Moment hierarchy for a Kitaev–Heisenberg-type model on the honeycomb lattice, K = (1, 1, 1), J = 0.2

Spins 1/2 with Pauli matrices σ = (X, Y, Z) sit on the infinite honeycomb lattice. Its 2D cell has eight sites (A1 to A4, B1 to B4), and B3(1,0) is B3 shifted by (1,0) cells. Each cell's twelve bonds form three symmetry classes:
class 1, K₁ = 1: x-bonds A1–B1, A2–B3(1,0), A3–B2(−1,0), A4–B4; y-bonds A1–B1(−1,0), A2–B3, A3–B2, A4–B4(1,0) (making chains)
class 2, K₂ = 1: z-bonds A1–A2, A3–A4 (making dimers)
class 3, K₃ = 1: z-bonds B1–B2, B3–B4(0,−1) (making dimers)
H = Σ K σᵞᵢσᵞⱼ + J Σ σᵢ·σⱼ counts each bond once, with J = 0.2. Here γ is the bond's own axis. Bound the ground-state energy per site, e.

Bounds and proved ranges are rounded outwards (lower ends down, upper ends up). Gaps and percentages come from the printed numbers.

Let k₁, k₂, k₃ be the means of ⟨σᵞσᵞ⟩ over each class and c₁, c₂, c₃ those of ⟨σ·σ⟩ over each class. Then e = k₁ + 0.25 k₂ + 0.25 k₃ + 0.2 c₁ + 0.05 c₂ + 0.05 c₃. A symmetry that permutes the bonds' axes permutes X, Y and Z with them, by a rotation that includes time reversal if the permutation is odd. One bond is diagonal in Bell states, with levels −1.6, −0.8, 1.2, 1.2. Term by term, e ≥ −(3/2) × 1.6 = −2.4000.

Any state bounds e from above. These repeat a unit along the given cell vectors, perhaps with commuting or disjoint gates on top, so that interval arithmetic can evaluate them on the infinite lattice.
optimized unit | repeated by | e ≤
eight unentangled spins | (1,0) (0,1) | −0.8 + 10⁻⁶
eight spins with 12 commuting gates exp(−iθSᶻSᶻ), one a bond, in local axes | (1,0) (0,1) | −1.1212
one 16-site cluster | (2,0) (0,1) | −1.0979
one 16-site cluster joined by four 4-site gates | (2,0) (0,1) | −1.1622

The matrix ⟨P†Q⟩ over any list of operators is positive semidefinite in every state. A ground state averaged over symmetries keeps its energy, so entries can be equated under translations and 8 point operations, and many vanish or coincide by spin symmetries and time reversal. Optimizing over the remaining entries, or moments, is a semidefinite program, whose dual certificate is verified in interval arithmetic. Lists are centred on A1 and B1, with 1 included, and reach is the sum of an operator's sites' distances from the centre, in bonds. For example, with A1, B1, B1(−1,0), A2 as sites 0 to 3, the matrix's real part includes
P \ Q | X₀ | X₁ | X₂ | iZ₀Y₂ | iZ₀Y₃
X₀ | 1 | k₁ | ⟨X₀X₂⟩ | k₁ | ⟨Y₀Y₃⟩
X₁ | k₁ | 1 | ⟨X₁X₂⟩ | 0 | 0
X₂ | ⟨X₀X₂⟩ | ⟨X₁X₂⟩ | 1 | −⟨Z₀Z₂⟩ | 0
iZ₀Y₂ | k₁ | 0 | −⟨Z₀Z₂⟩ | 1 | ⟨Y₂Y₃⟩
iZ₀Y₃ | ⟨Y₀Y₃⟩ | 0 | 0 | ⟨Y₂Y₃⟩ | 1

rung | operators added (how many at each centre) | moments | e ≥ | relative gap to −1.1622 | seconds
1 | X, Y, Z to reach 1 (12+12); H's own bond strings to reach 1 (9+9) | 17 | −1.3857 | 19% | <0.1
2 | X, Y, Z to reach 3 (57+57); H's own bond strings to reach 3 (27+27) | 282 | −1.3857 | 19% | <0.1
3 | other Pauli strings on bonds to reach 3 (54+54) | 498 | −1.2881 | 11% | 0.1
4 | products of spins two steps apart to reach 2 (81+81) | 1214 | −1.2704 | 9.3% | 0.9
5 | three-spin products to reach 2 (81+81) | 1340 | −1.2667 | 9.0% | 1
6 | H's own bond strings to reach 5 (63+63); other Pauli strings on bonds to reach 5 (126+126); three-spin products to reach 5 (324+324) | 6772 | −1.2399 | 6.7% | 58
Three-spin products live on connected triples.

Starting from rung 5's −1.2667, each group of operators is either dropped or extended by one shell, and the extensions' gains were used to choose rung 6:
operators | e ≥ if dropped | next reach (how many) | moments | e ≥ if extended
X, Y, Z | −1.3098 | 4 (93+93) | 2180 | −1.2614
H's own bond strings | −1.2668 | 5 (63+63) | 2037 | −1.2638
other Pauli strings on bonds | −1.3043 | 5 (126+126) | 2262 | −1.2511
products of spins two steps apart | −1.2822 | not run | – | –
three-spin products | −1.2704 | 3 (243+243) | 1908 | −1.2503
Dropping X, Y, Z costs most, 0.0431 or 41% of that rung's gap. Of the extensions that were run, that of three-spin products gains most, 0.0164 or 16% of that rung's gap.

Rung 6 raises the −2.4000 found by hand to −1.2399, with a separate certificate that isn't printed. So −1.2399 ≤ e ≤ −1.1622, which is 0.3622 to 0.4399 below the unentangled state's −0.8. Diagonalizing 16 sites with periods (2,0) (0,1) gives an uncertified −1.2345. Minimizing and maximizing a mean under rung 5 and e ≤ −1.1622 bounds it too.
symmetry-averaged mean | rung 6, uncertified | best trial state | proved range
k₁ | −0.528 | −0.525 | −0.667 to −0.292
k₂ | −0.527 | −0.429 | −0.876 to −0.030
k₃ | −0.527 | −0.423 | not run
c₁ | −1.493 | −1.356 | not run
c₂ | −1.498 | −1.537 | not run
c₃ | −1.489 | −1.518 | −2.503 to 0.545

At other values of J, rung 5 and a state with commuting gates, its repeating unit and angles chosen afresh for each row, give these bounds, beside some of the rung's uncertified means:
J | e ≥ | e ≤ | relative gap | c₁ | c₂ | c₃
−0.4 | −1.0885 | −0.9695 | 12% | 0.50 | 0.50 | 0.50
−0.2 | −0.9432 | −0.8367 | 13% | 0.46 | 0.46 | 0.46
0 | −0.8661 | −0.7204 | 20% | −0.58 | −0.58 | −0.58
0.4 | −1.7256 | −1.5319 | 13% | −1.54 | −1.54 | −1.54
0.6 | −2.1881 | −1.9449 | 13% | −1.54 | −1.54 | −1.54
1 | −3.1163 | −2.7732 | 12% | −1.55 | −1.55 | −1.55